Replacing the long-range repulsion in a 12-dot piece of the triangular lattice by a short-range lower bound

The dots, with one orbital each, lie on a triangular grid:

 1   2       3
   4   5   6   7
         8   9
  10  11  12

The 19 nearest-neighbour bonds are 1–2, 4–5–6–7, 8–9, 10–11–12, 1–4, 2–4, 2–5, 3–6, 3–7, 5–8, 6–8, 6–9, 7–9, 8–11, 8–12 and 9–12. The Hamiltonian is H = −t Σ hᵢⱼ + U Σ nᵢ↑nᵢ↓ + Σ Vᵢⱼnᵢnⱼ, where hᵢⱼ = Σσ (c†ᵢσ cⱼσ + h.c.) hops along a bond. Here t = 1 and U = 4, so energies are in units of t. The last sum has each pair of dots once. At r spacings apart, Vᵢⱼ is 1/r rounded to 0.01.

E₀ is the lowest energy of this finite extended Hubbard model with three electrons. How much of the repulsion can a short-range model keep, while staying below it as an operator?

Bounds are rounded outwards (lower ones down, upper ones up), and the uniform repulsion W is rounded down. Errors come from the printed numbers.

Up to one-body terms the repulsion is ½Σᵢⱼ Vᵢⱼnᵢnⱼ, with Vᵢᵢ = U. Some of its rows are:
dot 1: 4.00, 1.00, 0.33, 1.00, 0.58, 0.38, 0.28, 0.38, 0.29, 0.38, 0.33, 0.28
dot 2: 1.00, 4.00, 0.50, 1.00, 1.00, 0.58, 0.38, 0.50, 0.38, 0.38, 0.38, 0.33
dot 3: 0.33, 0.50, 4.00, 0.38, 0.58, 1.00, 1.00, 0.50, 0.58, 0.28, 0.33, 0.38
dot 4: 1.00, 1.00, 0.38, 4.00, 1.00, 0.50, 0.33, 0.58, 0.38, 0.58, 0.50, 0.38
dot 5: 0.58, 1.00, 0.58, 1.00, 4.00, 1.00, 0.50, 1.00, 0.58, 0.50, 0.58, 0.50
dot 6: 0.38, 0.58, 1.00, 0.50, 1.00, 4.00, 1.00, 1.00, 1.00, 0.38, 0.50, 0.58

Put xᵢ = nᵢ − ρᵢ, with ρ = (0.25, 0.32, 0.12, 0.32, 0.24, 0.37, 0.23, 0.38, 0.35, 0.02, 0.16, 0.24) rounded from the density of H's numerical ground state, so that Σxᵢ = 0; all eigenvalues below are on such neutral vectors. If V − W is positive semidefinite on them, dropping ½x·(V − W)x can only lower the energy. This is Onsager's argument, and it leaves the repulsion W and a one-body potential. The simpler model's ground state, tried in the full H, also gives an upper bound. A uniform on-site W can be as large as V's least eigenvalue, 2.608, whose charge pattern is (0.18, −0.24, 0.17, −0.19, 0.49, −0.28, −0.19, −0.37, 0.45, −0.12, 0.30, −0.21). With W = 2.6, the dropped term's mean in H's numerical ground state is spread over V's eigenvectors as follows.

eigenvalue v | ⟨x²⟩ along it | ½(v − 2.6)⟨x²⟩
2.608 | 0.2719 | 0.001
2.691 | 0.2643 | 0.012
2.716 | 0.2847 | 0.017
2.868 | 0.1858 | 0.025
2.965 | 0.2954 | 0.054
2.993 | 0.2777 | 0.055
3.167 | 0.1798 | 0.051
3.579 | 0.2145 | 0.105
3.779 | 0.1325 | 0.078
4.752 | 0.1326 | 0.143
5.240 | 0.0492 | 0.065

A small semidefinite program then chooses, for each of three ranges, a W that is positive semidefinite on neutral vectors and makes that mean nearly least, and V − W ⪰ 0 is checked exactly after rounding. The longest-ranged W is not shown. The table has each entry where some W isn't 0.

dot or pair | V | W on-site | W up to one bond
1 | 4.00 | 2.70 | 3.54
2 | 4.00 | 2.89 | 3.25
3 | 4.00 | 2.62 | 3.37
4 | 4.00 | 2.91 | 3.27
5 | 4.00 | 2.34 | 3.17
6 | 4.00 | 2.66 | 3.22
7 | 4.00 | 2.85 | 3.48
8 | 4.00 | 2.68 | 3.15
9 | 4.00 | 2.42 | 3.13
10 | 4.00 | 2.79 | 2.89
11 | 4.00 | 2.48 | 3.40
12 | 4.00 | 2.88 | 3.39
1–2 | 1.00 | 0 | 0.48
1–4 | 1.00 | 0 | 0.49
2–4 | 1.00 | 0 | 0.35
2–5 | 1.00 | 0 | 0.26
3–6 | 1.00 | 0 | 0.38
3–7 | 1.00 | 0 | 0.55
4–5 | 1.00 | 0 | 0.28
5–6 | 1.00 | 0 | 0.32
5–8 | 1.00 | 0 | 0.33
6–7 | 1.00 | 0 | 0.40
6–8 | 1.00 | 0 | 0.28
6–9 | 1.00 | 0 | 0.27
7–9 | 1.00 | 0 | 0.38
8–9 | 1.00 | 0 | 0.23
8–11 | 1.00 | 0 | 0.34
8–12 | 1.00 | 0 | 0.33
9–12 | 1.00 | 0 | 0.34
10–11 | 1.00 | 0 | 0.52
11–12 | 1.00 | 0 | 0.50

Each interacting model's energy is certified by Cholesky factorization in every spin sector, in about 0.05 s. The best determinant found gives −7.502, which is 0.152 above the last row's upper bound. Errors are measured from that bound, as shares of this correlation energy.

W | largest eigenvalue of V − W | dropped term's mean in H's state | Σ⟨nᵢ↑nᵢ↓⟩ in the simpler model | E₀ ≥ | E₀ ≤ | lower bound's error
none (Hartree) | 5.24 | 3.580 | 0.16 | −11.413 | −7.363 | 2473%
uniform on-site | 2.64 | 0.606 | 0.09 | −8.281 | −7.629 | 413%
on-site | 2.50 | 0.514 | 0.09 | −8.191 | −7.628 | 353%
up to one bond | 1.03 | 0.128 | 0.08 | −7.786 | −7.651 | 87%
up to two bonds | 0.70 | 0.061 | 0.08 | −7.716 | −7.653 | 41%
all of V | 0.00 | 0.000 | 0.08 | −7.655 | −7.654 | –

Cutting V off in the fluctuations x, while keeping the one-body potential, isn't safe. Taking U alone or U and the bonds' Vᵢⱼ as W leaves least eigenvalues of −1.39 and −1.45 in V − W, and gives energies of about −6.670 and −7.515, both above E₀.